A local average in the hard-core lattice gas on the triangle-centred kagome lattice

The infinite triangle-centred kagome lattice has sites A to E in each cell (x,y). The bonds are A–B, A–C(−1,0), A–E(0,−1), B–C, B–C(−1,0), B–D, B–E, B–E(0,−1), C–D, C–E, C–E(1,−1), D–E and their translates, where a bare letter means cell 0. Each site holds n = 0 or 1 particles. The Boltzmann weight has a factor (1 − nᵢnⱼ) for each bond and (2/3)^nᵢ for each site. Bound ⟨nᵢ⟩ on site E, averaged over the lattice's symmetries, in any periodic Gibbs state.

Bounds are rounded outwards (lower ones down, upper ones up), and the gaps between them come from the printed numbers.

Averaging over lattice symmetries keeps a state Gibbs. In a Gibbs state any finite set of free sites has Boltzmann probabilities given its boundary (the Dobrushin–Lanford–Ruelle equations), but the boundary's distribution is unknown. So any quantity's average lies between its least and greatest conditional mean, and terms that average to zero by symmetry may be added to it first. The tables give these conditional means, with one boundary state for each distinct row of means, and in each ⟨X⟩ is the wanted average. Boundary states that break an exclusion, or leave the free sites no allowed state, cannot occur and are left out.

Let site 0 = B be free, with the boundary 1 = A, 2 = C, 3 = C(−1,0), 4 = D, 5 = E, 6 = E(0,−1). Take X = n₀ and Y = (n₂ + n₃ + n₅ + n₆)/4. By symmetry ⟨X⟩ = ⟨Y⟩.
boundary | odds 0:1 | X | Y | X − (X − Y) | X − (4/9)(X − Y)
000000 | 3:2 | 2/5 | 0 | 0 | 2/9
000001 | 1:0 | 0 | 1/4 | 0.250 | 0.111
000011 | 1:0 | 0 | 1/2 | 0.500 | 2/9
000100 | 1:0 | 0 | 0 | 0 | 0
X − (X − Y) is least at 000000 and 000100, so ⟨X⟩ ≥ 0. X − (4/9)(X − Y) is greatest at 000000 and 000011, so ⟨X⟩ ≤ 2/9.

Let sites 0 = A and 1 = B be free, with the boundary 2 = C(−1,0), 3 = E(0,−1), 4 = C, 5 = D, 6 = E. Take X = n₁ and Y = (n₂ + n₃)/2. By symmetry ⟨X⟩ = ⟨Y⟩.
boundary | odds 00:01:10 | X | Y | X − (X − Y) | X − (4/11)(X − Y)
00000 | 3:2:2 | 2/7 | 0 | 0 | 2/11
00001 | 3:0:2 | 0 | 0 | 0 | 0
01000 | 1:0:0 | 0 | 1/2 | 0.500 | 2/11
X − (X − Y) is least at 00000 and 00001, so ⟨X⟩ ≥ 0. X − (4/11)(X − Y) is greatest at 00000 and 01000, so ⟨X⟩ ≤ 2/11.

Let sites 0 = A, 1 = B and 2 = D be free, with the boundary 3 = C(−1,0), 4 = E(0,−1), 5 = C, 6 = E. Take X = n₁ and Y = (n₃ + n₄ + n₅ + n₆)/4. By symmetry ⟨X⟩ = ⟨Y⟩.
boundary | odds 000:001:010:100:101 | X | Y | X − (7/16)(X − Y) | X − (5/18)(X − Y)
0000 | 9:6:6:6:4 | 6/31 | 0 | 27/248 | 13/93
0001 | 3:0:0:2:0 | 0 | 1/4 | 0.109 | 0.069
0101 | 1:0:0:0:0 | 0 | 1/2 | 0.219 | 0.139
X − (7/16)(X − Y) is least at 0000, so ⟨X⟩ ≥ 27/248. X − (5/18)(X − Y) is greatest at 0000, so ⟨X⟩ ≤ 13/93.

Using every such identity gives a linear program for the boundary states' probabilities. Each row below adds one set of free sites, which replaces any that it contains. Gaps are relative to |⟨nᵢ⟩|, which is 0.116 at the last row's midpoint.
region added | unknowns | ⟨nᵢ⟩ ≥ | ⟨nᵢ⟩ ≤ | gap | time
each single site | 9 | 0.048 | 0.182 | 116% | 0.01 s
A, B | 7 | 0.095 | 0.140 | 39% | <0.01 s
C(−1,0), B | 37 | 0.109 | 0.121 | 10% | 0.04 s
A, B, D | 34 | 0.109 | 0.121 | 10% | 0.03 s
C(−1,0), A, B | 24 | 0.109 | 0.121 | 10% | 0.03 s
A, B, C, A(1,0) | 42 | 0.1090 | 0.1174 | 7.2% | 0.06 s
A, B, C, D, A(1,0) | 12 | 0.1090 | 0.1174 | 7.2% | 0.02 s
A, B, C, E, A(1,0), A(0,1) | 26 | 0.1090 | 0.1174 | 7.2% | 0.04 s
A, B, C, D, E, A(1,0), A(0,1) | 7 | 0.1090 | 0.1174 | 7.2% | 0.02 s
A, B, C, D, E, A(1,0), A(0,1), B(0,1) | 72 | 0.11550 | 0.11638 | 0.76% | 0.1 s

In row 10, the range is [0.0000, 0.1936] from one region and its own symmetries alone, [0.1122, 0.1173] with identities between single sites and [0.1154, 0.1164] with those between pairs. With the weight (2/3)^(nᵢ) changed to w^(nᵢ), row 10 gives [0.1010, 0.1016] at w = 1/3, [0.1109, 0.1117] at w = 1/2, [0.1171, 0.1182] at w = 4/5 and [0.1176, 0.1187] at w = 7/8.